Five quantum particles joined as a wheel with four spokes: bounds from springs

Five distinguishable particles of mass 1, except that number 5 has mass 4, move in the three-dimensional continuum at zero total momentum. They are bonded along 12, 13, 14, 15, 23, 25, 34, 45, and H = Σpᵢ²/2mᵢ + Σ_bonds v(r), with ħ = 1. Bound the ground-state energy E for v = −1/r and v = r.

Bounds are rounded outwards (lower ones down, upper ones up), and the constants in their formulas in the safe direction. Percentages come from the printed numbers.

If the kinetic energy is at least Σap², with each p conjugate to its bond, then E is at least the sum of the lowest levels e(a) of ap² + v. The naive split divides each particle's 1/2m equally among its bonds. Any springs kr²/2 on the bonds give a split that wastes nothing: if their ground state has ⟨r²⟩ = (3/2)D on a bond, then a = kD²/2 and p = Σₗ⟨rₗ·r⟩pₗ/⟨r²⟩ (optimized Hall–Post). In the tables D, a and e are rounded down in turn, and sums count each bond of a row. For k = 1 the normal modes' z = ω² solve (z − 3)(z − 5)(4z² − 23z + 24) = 0, and are 1.37, 3, 4.38, 5, so Σω = ΣD ≈ 7.231.
bonds | naive a | D | a
12, 14 | 1/8 + 1/6 = 7/24 | 0.95949 | 0.46031
13 | 1/8 + 1/6 = 7/24 | 0.95693 | 0.45785
15 | 1/8 + 1/24 = 1/6 | 0.72710 | 0.26433
23, 34 | 1/6 + 1/6 = 1/3 | 1.02200 | 0.52224
25, 45 | 1/6 + 1/24 = 5/24 | 0.79217 | 0.31376

For v = −1/r, scaling gives e(a) = −0.25/a. The best springs obey k ∝ 1/D^(3/2), solved by iteration (0.03 s) and rounded.
bond | naive e | e at k = 1 | tuned k | D | a | e
12 (×2) | −0.8572 | −0.5432 | 0.54 | 1.2414 | 0.4160 | −0.6010
13 | −0.8572 | −0.5461 | 0.47 | 1.3599 | 0.4345 | −0.5754
15 | −1.5000 | −0.9458 | 1 | 0.8240 | 0.3394 | −0.7366
23 (×2) | −0.7500 | −0.4788 | 0.42 | 1.4716 | 0.4547 | −0.5499
25 (×2) | −1.2000 | −0.7968 | 0.81 | 0.9468 | 0.3630 | −0.6888
Summing over bonds gives E ≥ −7.9716 (naive), −5.1295 (k = 1) and −4.9914 (tuned k). Parabolas α + 0.281 kr²/2 that touch v lie above it, so envelope theory gives Σα + (3/2)Σω ≤ −6.6497 + 8.3611 × √0.281, and E ≤ −2.2175. A Gaussian with variances sD has ⟨H⟩ ≤ 2.0903/s − 5.9507/√s, so E ≤ −4.2351 at s = 0.494. Write it as exp(−ρ²/4s). Any function of this hyperradius ρ sees at most −0.69677∇² − 19.293/ρ in 12 dimensions, the operator that reproduces those terms, so E ≤ −4.4149. A sum of 50 Gaussians reaches −4.6285 (6.9 s).
Thus −4.9914 ≤ E ≤ −4.6285. Relative to the best upper bound, the three splits fall short by 72%, 11% and 7.8%, and the envelope misses by 52%. Tuning the springs closes 28% of the gap left at k = 1.

For v = r, scaling gives e(a) ≥ 2.3381 a^(1/3). The best springs obey k ∝ 1/√D, solved by iteration (0.04 s) and rounded.
bond | naive e | e at k = 1 | tuned k | D | a | e
12 (×2) | 1.550 | 1.80528 | 0.86 | 1.02318 | 0.45016 | 1.79192
13 | 1.550 | 1.80206 | 0.85 | 1.03597 | 0.45612 | 1.79979
15 | 1.286 | 1.50053 | 1 | 0.75036 | 0.28152 | 1.53237
23 (×2) | 1.621 | 1.88286 | 0.82 | 1.11208 | 0.50705 | 1.86443
25 (×2) | 1.386 | 1.58877 | 0.95 | 0.82701 | 0.32487 | 1.60730
Summing over bonds gives E ≥ 11.950 (naive), 13.85641 (k = 1) and 13.85946 (tuned k). Parabolas α + 0.924 kr²/2 that touch v lie above it, so envelope theory gives Σα + (3/2)Σω ≤ 4.896 + 10.179 × √0.924, and E ≤ 14.681. A Gaussian with variances sD has ⟨H⟩ ≤ 2.5448/s + 12.503 √s, so E ≤ 13.900 at s = 0.549. Functions of its hyperradius see at most −0.84827∇² + 3.6852 ρ in 12 dimensions, so E ≤ 13.887. A sum of 50 Gaussians reaches 13.877 (7.9 s).
Thus 13.85946 ≤ E ≤ 13.877. Relative to the best upper bound, the three splits fall short by 14%, 0.15% and 0.13%, and the envelope misses by 5.8%. Tuning the springs closes 15% of the gap left at k = 1.